Spectral gap of a quantum graph with 14 vertices and 17 wires

The wires are AB, BL, CD, FG, HI, HJ, JK of length 1; BC, EH, GI, IJ of length 2; AD, AE, CF, DE, FM, GN of length 3. The Hamiltonian is −d²/dx², with ψ continuous and outgoing slopes that add up to zero at each vertex, so λ₁ = 0. Bound the gap λ₂. Does deleting a wire raise it or lower it?

Bounds are rounded outwards (lower ones down, upper ones up). Percentages and ratios come from the printed bounds.

Cutting BL, FM, GN or JK disconnects the graph, so rearrangement compares it only with an interval of the same length 33 (Nicaise): λ₂ ≥ π²/1089 ≥ 0.00906.

From above, take ψ linear on each wire, with A = −8, B = −8, C = −5, D = −6, E = −4, F = 6, G = 8, H = 3, I = 5, J = 4, K = 4, L = −8, M = 9, N = 11.

wire | ℓ | ∫ψ′² | ∫ψ | ∫ψ²
AB | 1 | 0 | −8 | 64
AD | 3 | 4/3 | −21 | 148
AE | 3 | 16/3 | −18 | 112
BC | 2 | 9/2 | −13 | 86
BL | 1 | 0 | −8 | 64
CD | 1 | 1 | −11/2 | 91/3
CF | 3 | 121/3 | 3/2 | 31
DE | 3 | 4/3 | −15 | 76
EH | 2 | 49/2 | −1 | 26/3
FG | 1 | 4 | 7 | 148/3
FM | 3 | 3 | 45/2 | 171
GI | 2 | 9/2 | 13 | 86
GN | 3 | 3 | 57/2 | 273
HI | 1 | 4 | 4 | 49/3
HJ | 1 | 1 | 7/2 | 37/3
IJ | 2 | 1/2 | 9 | 122/3
JK | 1 | 0 | 4 | 16
all | 33 | 295/3 | 7/2 | 3854/3

With its mean removed, λ₂ ≤ (295/3)/(3854/3 − (7/2)²/33) = 12980/169527 ≤ 0.07657.

On all such functions, ∫ψ′² − 0.075∫ψ² has the diagonal (1.492, 2.4, 1.683, 1.492, 0.9667, 1.492, 1.683, 2.4, 1.875, 2.4, 0.975, 0.975, 0.2583, 0.2583) and the off-diagonals −1.0125 for ℓ = 1, −0.525 for ℓ = 2 and −0.3708 for ℓ = 3. Of its pivots 1.49, 1.71, 1.52, 0.583, 0.304, 1.04, 0.695, 0.982, −0.399, 10.7, 0.879, 0.412, 0.118, 0.010, one is negative, so these functions' gap exceeds 0.075. The rest of a general ψ vanishes at the vertices, adds its energy without a cross term, and costs at least π²/9. By Cauchy–Schwarz, 1/λ₂ ≤ 1/0.075 + 9/π², so λ₂ ≥ 0.07019. Dividing the wires into equal elements, the same two arguments give:

length | nodes | lower | upper | width/upper | time
1 | 30 | 0.07286 | 0.07341 | 0.75% | 2 ms
1/2 | 63 | 0.07294 | 0.07308 | 0.19% | 4 ms
1/4 | 129 | 0.072958 | 0.072992 | 0.047% | 10 ms
1/8 | 261 | 0.0729625 | 0.0729711 | 0.012% | 50 ms

On a wire of length ℓ, a solution of energy k² is fixed by its end values, which allows an exact count. The number of levels below k² is Σ⌊kℓ/π⌋ plus the number of negative Gaussian pivots of the vertex matrix with diagonal Σ cot kℓ and off-diagonals −1/sin kℓ.

Here every kℓ is below π, so only the pivots count.

k | pivots, A to N | count
0.27011 | 5.51, 6.34, 5.63, 2.14, 1.07, 3.73, 2.47, 3.00, −3.67, 23.7, 3.02, 1.56, 0.424, 0.00020 | 1
0.27012 | 5.51, 6.34, 5.63, 2.14, 1.07, 3.73, 2.47, 3.00, −3.69, 23.7, 3.02, 1.56, 0.424, −3.0×10⁻⁵ | 2

The count alone gives 0.0729594 ≤ λ₂ ≤ 0.0729649, and its lower bound is 8.1 times the first one. The elements' best lower bound is sharper, so in all 0.0729625 ≤ λ₂ ≤ 0.0729649.

Deleting a wire removes both a connection and some length. The same count is repeated for each wire that lies on a loop.

deleted | trial ψ at its vertices | new λ₂ ≥ | new λ₂ ≤ | change of midpoint
CF | −5, 6 | 0.029722 | 0.029723 | −59%
EH | −4, 3 | 0.027876 | 0.027877 | −62%
AE | −8, −4 | 0.067766 | 0.067767 | −7.1%
BC | −8, −5 | 0.067906 | 0.067908 | −6.9%
GI | 8, 5 | 0.032641 | 0.032642 | −55%
AD | −8, −6 | 0.081738 | 0.081739 | +12%
DE | −6, −4 | 0.073183 | 0.073184 | +0.30%
FG | 6, 8 | 0.030337 | 0.030339 | −58%
HI | 3, 5 | 0.064031 | 0.064032 | −12%
CD | −5, −6 | 0.064326 | 0.064327 | −12%
HJ | 3, 4 | 0.069640 | 0.069642 | −4.6%
IJ | 5, 4 | 0.073513 | 0.073514 | +0.75%
AB | −8, −8 | 0.076137 | 0.076138 | +4.3%

Among these, the largest rise is 12%, for AD, and the largest fall is 62%, for EH.